A Delsarte–Yudin test of a cyclic code of length 30 and dimension 12 over GF(2) as a ground state of 1/r on S²⁹

N = 4096 classical particles lie on the unit sphere in ℝ³⁰, and r is the chord between two. The energy E sums 1/r over all 8386560 pairs, and E₀ is its minimum. The candidate is the sequences of length 30 over GF(2) that obey the linear recurrence with characteristic polynomial z¹² + z¹¹ + z¹⁰ + z⁹ + z⁸ + z⁶ + z⁵ + z + 1, with each symbol replaced by ±1 and the whole vector normalized.

Bounds are rounded outwards (lower ones down, upper ones up). Unlike other decimals, differences from a bound (also as percentages) use its printed value.

Words that differ in w places have the inner product 1 − (1/15)w. The code is linear, and listing it gives each word's partners as 75 at w = 8, 1360 at w = 12, 2175 at w = 16, 480 at w = 20, 5 at w = 24.

With t = x·y = 1 − r²/2, a pair has f(t) = 1/(2 − 2t)^(1/2). The zonal polynomials of S²⁹ are P₁ = t, P₂ = (30t² − 1)/29, P₃ = (32t³ − 3t)/29, P₄ = (1088t⁴ − 192t² + 3)/899, P₅ = (1224t⁵ − 340t³ + 15t)/899, P₆ = (15504t⁶ − 6120t⁴ + 510t² − 5)/9889, … Decimals are calculated from unrounded values, and then rounded.
t | partners n | f | P₂ | P₃ | P₄ | P₅
−3/5 | 5 | 0.55901699 | 49/145 | −639/3625 | 46803/561875 | −0.034192
−1/3 | 480 | 0.61237244 | 7/87 | −5/783 | −397/72819 | 23/8091
−1/15 | 2175 | 0.6846532 | −13/435 | 643/97875 | 0.0024117 | −0.0010021
1/5 | 1360 | 0.79056942 | 1/145 | −43/3625 | −1837/561875 | 2099/2809375
7/15 | 75 | 0.96824584 | 83/435 | 6251/97875 | 0.014224 | −1449/2809375
So E/N = ½ Σ n f = 1466.8237. The candidate's structure factors S_k = 1 + Σ n P_k are S₁ = 0, S₂ = 0, S₃ = 0, S₄ = 69632/104625, S₅ = 557056/561875, S₆ = 1.0256, so it's a 3-design. Any configuration's S_k are sums of squares, and for h = Σ c_k P_k,
2E/N = 4096c₀ − h(1) + Σ n (f − h) + Σ_(k≥1) c_k S_k.
A bound needs h ≤ f and c₁, c₂, … ≥ 0.

In an ideal 5-design, the 4095 partners would have Σt = −1, Σt² = 2033/15, Σt³ = −1, Σt⁴ = 59/5, Σt⁵ = −1. Gauss quadrature puts them at the roots of 115232t³ + 13920t² − 9933t − 435, that is at −0.3411, −0.0422, 0.2624, with weights 501.28, 2538.21, 1055.5. Let h touch f nearby. The divided differences of f at −1/3, −1/3, 0, 0, 1/4, 1/4 are
order 0: 0.61237244, 0.61237244, 0.70710678, 0.70710678, 0.81649658, 0.81649658
order 1: 0.22963966, 0.28420304, 0.35355339, 0.4375592, 0.54433105
order 2: 0.16369012, 0.20805106, 0.33602323, 0.42708742
order 3: 0.13308283, 0.21938086, 0.36425675
order 4: 0.14793949, 0.24835865
order 5: 0.17214714
Newton's products expand as
t + 1/3 = 1/3 + P₁
(t + 1/3)² = 13/90 + (2/3) P₁ + (29/30) P₂
(t + 1/3)²t = 1/45 + (59/288) P₁ + (29/45) P₂ + (29/32) P₃
(t + 1/3)²t² = 59/8640 + (1/16) P₁ + (638/2295) P₂ + (29/48) P₃ + (899/1088) P₄
(t + 1/3)²t²(t − 1/4) = 13/34560 + (7/816) P₁ + (203/4590) P₂ + (29/144) P₃ + (4495/13056) P₄ + (899/1224) P₅
So h = 0.7165955 + 0.37675288 P₁ + 0.29273828 P₂ + 0.24465494 P₃ + 0.18150832 P₄ + 0.12643813 P₅. The slack f − h = (t + 1/3)²t²(t − 1/4)² f⁽⁶⁾(ξ)/720 is nonnegative, like every derivative of f. Hence E₀/N ≥ (4096c₀ − h(1))/2 ≈ (4096 × 0.7165955 − 1.9386881)/2, and
1466.618 ≤ E₀/N ≤ 1466.824.

These bounds differ by 0.206, which is 42% of the 0.495 saved over random positions. Of the slack, 2.3% comes from t = −3/5, 2.5% from t = −1/15, 1.8% from t = 1/5, 33.5% from t = 7/15, 29.4% from S₄ and 30.5% from S₅.

Lower degrees give 1447 (degree 1, contacts at −0.0002), 1457.8 (degree 2, contacts at −1, 0.033), 1465.92 (degree 3, contacts at −0.186, 0.178) and 1466.33 (degree 4, contacts at −1, −0.154, 0.203).